Bounds from concavity in the spinless t–V model on the zigzag ladder at n = 1/3

Spinless fermions move on an infinite one-dimensional lattice. The bonds are of two types:
  α (first neighbours): j–(j+1), with t = 1, V = 4
  β (second neighbours): j–(j+2), with t = 0.8, V = 3.2
Each site has four bonds.

  H = Σ_bonds [−t T_ij + V n_i n_j],

with T_ij = c†_i c_j + h.c. and n_i = c†_i c_i. There are n = 1/3 fermions per site, and e is the ground-state energy per site. Let x = 0.8 be the hopping on the β bonds. What do energy bounds at other values of x prove about w = ⟨∂H/∂x⟩ per site, in any ground state at x = 0.8?

Bounds on e and w are rounded outwards (lower ones down, upper ones up). Gaps come from the printed numbers.

Here w = −⟨T_ij on β bonds⟩, averaged over equivalent terms. The ground state at x = 0.8 is a trial state at any other x, so e(x) ≤ e(0.8) + (x − 0.8)w. A lower bound at a larger x therefore limits w from below, and one at a smaller x from above.

Lower bounds come from Anderson's argument. In a symmetry-averaged state equivalent terms have equal means, so one cell of H − μ Σ n_i has the same mean as any cluster operator h with the same total coefficient for each type of term. That mean is at least the lowest level of h over all particle numbers. The coefficients are optimized on the sites 0 1 2 3 4 5, and then on 0 1 2 3 4 5 6 7 8 9 10 11 12, in 2 s a point. Upper bounds are from matrix-product states of bond dimension up to 56. The gap between the two is given relative to the energy that the upper bound gains over uncorrelated sites, filled at random.

At x = 0.8, with sites numbered from 1 as listed, the coefficients on six sites, at μ = 3.06, round to
  h = 0.02(T_12 + T_56)/2 − 0.38(T_23 + T_45)/2 − 0.64 T_34 − 0.35(T_13 + T_46)/2 − 0.45(T_24 + T_35)/2 + 0.33(n_1 n_2 + n_5 n_6)/2 + 2.43(n_2 n_3 + n_4 n_5)/2 + 1.24 n_3 n_4 + 1.73(n_1 n_3 + n_4 n_6)/2 + 1.47(n_2 n_4 + n_3 n_5)/2 − 0.44(n_1 + n_6)/2 − 1.21(n_2 + n_5)/2 − 1.41(n_3 + n_4)/2.
With 0, 1, 2, … fermions the lowest levels are about 0.00, −1.549, −1.550, −1.536, −1.524, 0.14, 4.14. The proved minimum gives e ≥ −1.5503 + 3.06 × 1/3 = −0.5303. A separate certificate, not shown, has less rounded coefficients, and its own minimum over all particle numbers gives −0.5290.

At x = 1.6, the coefficients on six sites, at μ = 3.24, round to
  h = −0.38(T_12 + T_56)/2 − 0.35(T_23 + T_45)/2 − 0.27 T_34 − 0.66(T_13 + T_46)/2 − 0.94(T_24 + T_35)/2 − 0.3(n_1 n_2 + n_5 n_6)/2 + 2.26(n_2 n_3 + n_4 n_5)/2 + 2.04 n_3 n_4 + 0.91(n_1 n_3 + n_4 n_6)/2 + 2.29(n_2 n_4 + n_3 n_5)/2 + 0.22(n_1 + n_6)/2 − 1.09(n_2 + n_5)/2 − 2.37(n_3 + n_4)/2.
The levels are about 0.00, −1.863, −1.865, −1.866, −1.70, 0.03, 3.96. The proved minimum gives e ≥ −1.8656 + 3.24 × 1/3 = −0.7856. A separate certificate with less rounded coefficients gives −0.7842.

The table's other lower bounds, including all those on 13 sites, come from separate certificates that are not shown. Unless stated otherwise, what follows uses the better lower bound in each row.
x | lower bound, 6 sites | lower bound, 13 sites | upper bound | uncorrelated sites | gap
0 | −0.3074 | −0.2434 | – | – | –
0.2 | −0.3562 | −0.2821 | – | – | –
0.4 | −0.4106 | −0.3262 | −0.3092 | 0.8000 | 1.5%
0.6 | −0.4687 | −0.3740 | – | – | –
0.8 | −0.5290 | −0.4243 | −0.4031 | 0.8000 | 1.8%
1.2 | −0.6535 | −0.5307 | – | – | –
1.6 | −0.7842 | −0.6614 | −0.6266 | 0.8000 | 2.4%
2.4 | −1.2044 | −1.0260 | – | – | –
3.2 | −1.7228 | −1.4289 | – | – | –

The chords from x = 0.8 are:
  to 0: w ≤ (−0.4031 + 0.2434)/0.8 ≤ −0.199
  to 0.2: w ≤ (−0.4031 + 0.2821)/0.6 ≤ −0.201
  to 0.4: w ≤ (−0.4031 + 0.3262)/0.4 ≤ −0.192
  to 0.6: w ≤ (−0.4031 + 0.3740)/0.2 ≤ −0.145
  to 1.2: w ≥ (−0.5307 + 0.4031)/0.4 ≥ −0.319
  to 1.6: w ≥ (−0.6614 + 0.4031)/0.8 ≥ −0.323
  to 2.4: w ≥ (−1.0260 + 0.4031)/1.6 ≥ −0.390
  to 3.2: w ≥ (−1.4289 + 0.4031)/2.4 ≥ −0.428
So −0.319 ≤ w ≤ −0.201, from x = 1.2 and 0.2. The trial state has −0.245 (uncertified). With six sites the range is −0.477 to −0.119. The short chord to 0.6 is not the best, and over so small a step the gap 0.0212 amounts to 0.11 in w.

At x = 0.4 the best chords go to 1.2 and 0: w ≥ (−0.5307 + 0.3092)/0.8 ≥ −0.277 and w ≤ (−0.3092 + 0.2434)/0.4 ≤ −0.164, against −0.221 in the trial state.
At x = 1.6 the best chords go to 2.4 and 0.8: w ≥ (−1.0260 + 0.6266)/0.8 ≥ −0.500 and w ≤ (−0.6266 + 0.4243)/0.8 ≤ −0.252, against −0.362 in the trial state.
These two ranges overlap, so they do not prove that w changes at all. Concavity also fills in the table: e(1) is at least the average of −0.4243 and −0.5307, so at least −0.4775, and at most −0.4031 + 0.2 × (−0.201) ≤ −0.4433.